The order of levels in a Coulomb-plus-quadratic potential in three dimensions

(a) A particle in three dimensions has H = −∇² + V with V = 2r² − 1/r (ħ²/2m = 1). Let E(n, ℓ) be the level with n radial nodes and angular momentum ℓ ≥ 0. Place E(1, 0) among the nodeless levels E(0, ℓ).
(b) As in (a), with V = 2r² − 4/r.

Bounds are rounded outwards (lower ones down, upper ones up). Percentages come from the rounded numbers as printed.

(a) Sector ℓ = 0. Here ∇²ψ = ψ″ + 2ψ′/r, with weight r². Let ξ = P exp(−∫W dr) have one node. States that vanish at ξ's node form a subspace of codimension one, on which Barta's argument works on each side, so E(1, 0) ≥ inf U with U = Hξ/ξ = V + div W − W² + (2WP′ − ∇²P)/P and div W = W′ + 2W/r. W is chosen to cancel the pole, and primes mean d/dr. Take P = r − 9/10 and W = 100r/81. Then
  2WP′ − ∇²P = 200r/81 − 2/r = (200/81 + 20/(9r))(r − 9/10)
  V + div W − W² = 3122r²/6561 + 100/27 − 1/r
  U = 3122r²/6561 + 500/81 + 11/(9r)
  r(U − 157/20) = 3122r³/6561 − 2717r/1620 + 11/9 = (r − 9/8)²(3122r/6561 + 416/729) + (1/2)(r − 1)² + 59r/12960 ≥ 0
so E(1, 0) ≥ 157/20 = 7.85.

Take φ = r^(3/2) e^(−3r) and the orthogonal χ = (r − 1)φ. Matrix elements are taken as (g, Hh) = ∫(g′h′ + Vgh). Averaging over the normalized φ², ⟨rⁿ⁺¹⟩/⟨rⁿ⟩ = (n + 6)/6, so ⟨1/r²⟩ = 9/5, ⟨1/r⟩ = 6/5, ⟨r⟩ = 1, ⟨r²⟩ = 7/6, ⟨r³⟩ = 14/9 and ⟨r⁴⟩ = 7/3. Then
  (φ, Hφ) = ⟨2r² + 9 − 10/r + 9/(4r²)⟩ = 7/3 + 9 − 12 + 81/20 = 203/60
  (φ, Hχ) = ⟨2r³ − 2r² + 9r − 22 + 55/(4r) − 9/(4r²)⟩ = 28/9 − 7/3 + 9 − 22 + 33/2 − 81/20 = 41/180
  (χ, Hχ) = ⟨2r⁴ − 4r³ + 11r² − 34r + 165/4 − 35/(2r) + 9/(4r²)⟩ = 14/3 − 56/9 + 77/6 − 34 + 165/4 − 21 + 81/20 = 71/45
  ‖χ‖² = ⟨r² − 2r + 1⟩ = 7/6 − 2 + 1 = 1/6
The Ritz values solve (E − 203/60)(E − 142/15) = 1681/5400, so E(0, 0) ≤ 257/40 − √((73/24)² + 1681/5400) < 3.34 and E(1, 0) ≤ 257/40 + √((73/24)² + 1681/5400) < 9.52.

Sector ℓ = 1, where ψ = rf(r) times a harmonic and the weight is r⁴. The state f = e^(−a²r²/2) has ⟨rⁿ⁺²⟩/⟨rⁿ⟩ = (n + 5)/(2a²) and ⟨r⟩ = 8/(3√π·a), and kinetic energy 5a²/2. So ⟨H⟩ = 5a²/2 + 5/a² − 4a/(3√π), which has a minimum near a = 1.23, and a = 5/4 gives E(0, 1) ≤ 125/32 + 16/5 − 5/(3√π) < 6.17.

Sector ℓ = 3, where ψ = r³f(r) times a harmonic and the weight is r⁸. Here H ≥ inf U with U = V + div W − W² and div W = W′ + 8W/r. For W = 2,
  div W = 16/r and W² = 4
  U = 2r² − 4 + 15/r
  r(U − 52/5) = 2r³ − 72r/5 + 15 = 2r(r − 3/2)² + 6(r − 63/40)² + 93/800 ≥ 0
so E(0, 3) ≥ 52/5 = 10.4.

So E(0, 1) < E(1, 0) < E(0, 3), with 7.85 ≤ E(1, 0) ≤ 9.52, a width of 28% of its numerical height above E(0, 0). These bounds don't place E(0, 2). Numerically (uncertified), E(1, 0) ≈ 8.751, E(0, 0) ≈ 2.816, E(0, 1) ≈ 6.158, E(0, 2) ≈ 9.176 and E(0, 3) ≈ 12.110.

(b) Sector ℓ = 0. Here ∇²ψ = ψ″ + 2ψ′/r, with weight r². Take P = r − 7/10 and W = 6r/5 + 103/175. Then
  2WP′ − ∇²P = 12r/5 + 206/175 − 2/r = (12/5 + 20/(7r))(r − 7/10)
  V + div W − W² = 14r²/25 − 1236r/875 + 99641/30625 − 494/(175r)
  U = 14r²/25 − 1236r/875 + 173141/30625 + 6/(175r)
  r(U − 119/25) = 14r³/25 − 1236r²/875 + 27366r/30625 + 6/175 = (14/25)r(r − 309/245)² + 24r/8575 + 6/175 ≥ 0
so E(1, 0) ≥ 119/25 = 4.76.

Take φ = √r·e^(−5r/2) and the orthogonal χ = (r − 4/5)φ. Averaging over the normalized φ², ⟨rⁿ⁺¹⟩/⟨rⁿ⟩ = (n + 4)/5, so ⟨1/r²⟩ = 25/6, ⟨1/r⟩ = 5/3, ⟨r⟩ = 4/5, ⟨r²⟩ = 4/5, ⟨r³⟩ = 24/25 and ⟨r⁴⟩ = 168/125. Then
  (φ, Hφ) = ⟨2r² + 25/4 − 13/(2r) + 1/(4r²)⟩ = 8/5 + 25/4 − 65/6 + 25/24 = −233/120
  (φ, Hχ) = ⟨2r³ − 8r²/5 + 25r/4 − 14 + 119/(20r) − 1/(5r²)⟩ = 48/25 − 32/25 + 5 − 14 + 119/12 − 5/6 = 217/300
  (χ, Hχ) = ⟨2r⁴ − 16r³/5 + 753r²/100 − 43r/2 + 413/20 − 134/(25r) + 4/(25r²)⟩ = 336/125 − 384/125 + 753/125 − 86/5 + 413/20 − 134/15 + 2/3 = 247/300
  ‖χ‖² = ⟨r² − 8r/5 + 16/25⟩ = 4/5 − 32/25 + 16/25 = 4/25
The Ritz values solve (E + 233/120)(E − 247/48) = 47089/14400, so E(0, 0) ≤ 769/480 − √((567/160)² + 47089/14400) < −2.376 and E(1, 0) ≤ 769/480 + √((567/160)² + 47089/14400) < 5.581.

Sector ℓ = 1, where ψ = rf(r) times a harmonic and the weight is r⁴. The state f = e^(−a²r²/2) has ⟨rⁿ⁺²⟩/⟨rⁿ⟩ = (n + 5)/(2a²) and ⟨r⟩ = 8/(3√π·a), and kinetic energy 5a²/2. So ⟨H⟩ = 5a²/2 + 5/a² − 16a/(3√π), which has a minimum near a = 1.37, and a = 4/3 gives E(0, 1) ≤ 40/9 + 45/16 − 64/(9√π) < 3.245.

Sector ℓ = 2, where ψ = r²f(r) times a harmonic and the weight is r⁶. Here H ≥ inf U with U = V + div W − W² and div W = W′ + 6W/r. For W = 7/3,
  div W = 14/r and W² = 49/9
  U = 2r² − 49/9 + 10/r
  r(U − 28/5) = 2r³ − 497r/45 + 10 = 2r(r − 4/3)² + (16/3)(r − 219/160)² + 13/1600 ≥ 0
so E(0, 2) ≥ 28/5 = 5.6.

So E(0, 1) < E(1, 0) < E(0, 2), with 4.760 ≤ E(1, 0) ≤ 5.581, a width of 10% of its numerical height above E(0, 0). Numerically (uncertified), E(1, 0) ≈ 4.9765, E(0, 0) ≈ −2.8861, E(0, 1) ≈ 3.1642 and E(0, 2) ≈ 6.9048.